Diffusion coefficient of an exclusion process with longer or concerted jumps

Each site of an infinite chain is empty (0) or holds a particle (1). Strings of adjacent sites change at these rates:
0100 ⇌ 0010: 1 both ways
0101 ⇌ 0011: 1 both ways
1100 ⇌ 1010: 1 both ways
1101 ⇌ 1011: 1 both ways
110 ⇌ 011: 2 both ways
1100 ⇌ 0011: 1 both ways
In equilibrium the sites are independent, and 0, 1 have probabilities 1/3, 2/3. Particles are conserved, so there is no gap: if nothing else is conserved, hydrodynamics predicts that a wave of small wave number k relaxes at the rate Dk². Bound the Green–Kubo coefficient D.

Bounds are rounded outwards (lower ones down, upper ones up). Percentages come from the printed bounds, and the one after “at least” is rounded down.

The density is 2/3, and the particle number's variance per site is χ = 2/9. By the Varadhan–Spohn formula, Dχ is the infimum of ΣPc(d + δG)². The sum is over the forward moves, of probability P, rate c and particle displacement d, and δG is the change in any weighted count G of local patterns. G = 0 gives Dχ ≤ (2/81) + (4/81) + (4/81) + (8/81) + (4/27)(2)(4) + (4/81)(16) = 178/81, so D ≤ 89/9.

Upper bounds. Let N count a pattern, with * for any site. Scaling one count optimally removes b²/A, where b = ΣPc·d·δG and A = ΣPc·δG². For G = N(1*11) − N(11*1), the flux Pc splits by (d, δG) as (1, −1): 320/6561, (1, 0): 286/2187, (1, 1): 80/2187, (1, 2): 40/6561, (2, −2): 32/19683, (2, −1): 736/19683, (2, 0): 1432/6561, (2, 1): 736/19683, (2, 2): 32/19683, (4, −2): 16/6561, (4, −1): 112/6561, (4, 0): 196/6561. The distinct gains from a pattern of up to 4 sites that contains no 0, alone or less its mirror image:
G | b | A | D ≤
N(1*11) | −32/729 | 2216/6561 | 9.864
N(1*11) − N(11*1) | −64/729 | 1472/6561 | 9.735

Lower bounds. Take other reversible rates a, of either sign, on the same moves, such that forward minus backward rates in a window equal h(window less its last site) − h(window less its first). Then ΣPa·δG = 0 for every G, and Cauchy–Schwarz gives Dχ ≥ (ΣPad)²/Σ(Pa²/c).
With each rule padded to 4 sites (an odd extra site goes on the right), take a = 9 for 0100→0010, 1 for 0101→0011, 1 for 1100→1010, 5 for 1101→1011, 15 for 1100→0110, 15 for 1101→0111, 12 for 1100→0011. Then h = 9[*1*] + 4[*11] + 8[1*1] + 19[11*] − 12[111], where brackets test a pattern. So Dχ ≥ (206/27)²/(2296/81), and D ≥ 9.241.
With each rule padded to 6 sites (an odd extra site goes on the right), take a = 4 for 001000→000100, 5 for 001001→000101, 5 for 101000→100100, 6 for 101001→100101, 1 for 001010→000110, 3 for 101010→100110, 2 for 101011→100111, 1 for 011000→010100, 3 for 011001→010101, 2 for 111001→110101, 5 for 011010→010110, 4 for 011011→010111, 4 for 111010→110110, 3 for 111011→110111, 10 for 011000→001100, 9 for 011001→001101, 11 for 011010→001110, 11 for 011011→001111, 12 for 111000→101100, 11 for 111001→101101, 13 for 111010→101110, 13 for 111011→101111, 11 for 011000→000110, 11 for 011001→000111, 10 for 111000→100110, 10 for 111001→100111, and otherwise 0. Then h = 4[**1**] + [**1*1] + 8[**11*] − 2[**111] − [*1**1] + 4[*1*1*] + 2[*1*11] + 18[*11**] − [*11*1] − 12[*111*] + [*1111] − [1**1*] + [1*1**] + [1*1*1] − 2[1*11*] − [1*111] + 2[11*1*] − [111**] + [1111*]. So Dχ ≥ (1504/243)²/(13228/729), and D ≥ 9.500.

Optimizing over all patterns, or all such rates, within a window:
sites | independent choices of a | D ≥ | D ≤ | seconds
2 | – | – | 9.889 | <0.01
3 | – | – | 9.889 | <0.01
4 | 4 | 9.242 | 9.735 | 0.01
5 | – | – | 9.729 | 0.03
6 | 11 | 9.508 | 9.719 | 0.1
7 | – | – | 9.717 | 0.6
8 | 37 | 9.663 | 9.716 | 2
10 | 139 | 9.702 | – | 2

So 9.702 ≤ D ≤ 9.716, a width of 0.14% of the upper bound. The uncorrelated estimate G = 0 is too high by at least 1.7%. With the same rates at other densities (a on 8 sites, G on 7):
density | bound from G = 0 | D ≥ | D ≤
2/11 | 4.835 | 4.740 | 4.755
2/5 | 8.040 | 7.789 | 7.838
6/7 | 9.817 | 9.745 | 9.764
18/19 | 9.377 | 9.364 | 9.368